The first heavy-hole miniband of a Ge/SiGe superlattice with three layers in 5.5 nm

At zero in-plane momentum, a heavy hole's envelope u(z) has H = −(d/dz) p (d/dz) + V, with p = (38.1/m) meV nm² for a relative mass m. These model layers repeat without end:

layer | material | d (nm) | V (meV) | m
1 | Si0.3Ge0.7 | 1.5 | 210 | 0.22
2 | Ge | 2 | 0 | 0.2
3 | Si0.15Ge0.85 | 2 | 100 | 0.21

Enclose miniband 1 for all Bloch vectors, in meV.

All bounds are rounded outwards (lower ones down, upper ones up). Widths, gaps and percentages come from the printed bounds.

A free (Neumann) cut lets u jump, so it can only lower the levels. A hard (Dirichlet) one forces u = 0, and can only raise them. Neither leaves any dependence on the Bloch vector. Cutting all three interfaces leaves boxes with levels V + p(jπ/d)², from j = 0 if free and j = 1 if hard. Here p ≈ 173.182, 190.50, 181.43 and pπ²/d² ≈ 759.66, 470.04, 447.66. Rounded outwards, the free levels start 0, 100 and the hard ones 471, 548.

Each level is certified by a count. A layer's solution with end values u and w gives ⟨H − E⟩ = a(u² + w²) − 2buw, where q = √(|E − V|/p), a = pq cot qd and b = pq/sin qd (hyperbolic if E < V). Adding these forms gives an exact Schur complement, a cyclic matrix in which neighbouring interfaces couple by −b (the last by +b if u is antiperiodic). So the levels below E number Σ ⌊qd/π⌋, over layers with E > V, plus that matrix's negative pivots (Wittrick–Williams).

By Floquet theory the bottom of miniband 1 is the first periodic level. At E = 74.9, with p and q unrounded in the later columns:

layer | E − V | q | qd | a | b
1 | −135.1 | 0.8832 | 1.325 | 176.22 | 87.51
2 | 74.9 | 0.6270 | 1.254 | 39.15 | 125.70
3 | −25.1 | 0.3719 | 0.744 | 106.86 | 82.86

From the interface before layer 1, the diagonal is 283.08, 215.37, 146.01 and the corner entry −82.86. These rounded entries have pivots 283, 188, 0.17, of the same signs as the exact ones, so the count is 0 + 0 = 0 and the bottom is above 74.9.

The top of miniband 1 is the first antiperiodic level. At E = 100:

layer | E − V | q | qd | a | b
1 | −110 | 0.7970 | 1.195 | 165.84 | 91.94
2 | 100 | 0.7245 | 1.449 | 16.89 | 139.05
3 | 0 | 0 | 0 | 90.71 | 90.71

From the interface before layer 1, the diagonal is 256.55, 182.73, 107.60 and the corner entry 90.71. These rounded entries have pivots 257, 150, −0.26, of the same signs as the exact ones, so the count is 0 + 1 = 1 and the top is below 100.

Bisecting on the same count gives the levels for each choice of cut:

cut at | bottom ≥ | top ≤ | excess over the last row's width | time
every interface | 0 | 471 | 1786% | –
middle of layer 1 only | 71.8 | 105.0 | 33% | 51 ms on average
middle of layer 2 only | 69 | 185 | 364% | –
middle of layer 3 only | 66.5 | 118.6 | 109% | –
no cut | 74.94 | 99.92 | – | 43 ms

The free cut in layer 1 loses about 3.1 at the bottom. Adding γu² just after it and subtracting γu² just before it changes nothing in the uncut crystal, but makes the bound 74.14 at γ = 26, 74.94 at γ = 51 and 70.19 at γ = 100 meV nm. These γ are chosen from the uncut crystal's edge state, as about half, once and twice its p(du/dz)/u ≈ 51.5 there.

With no cut, the bottom is also at most 74.95 and the top at least 99.91, so the width lies in [24.96, 24.98]. Miniband 2 starts in [194.39, 194.40], so the gap above lies in [94.47, 94.49].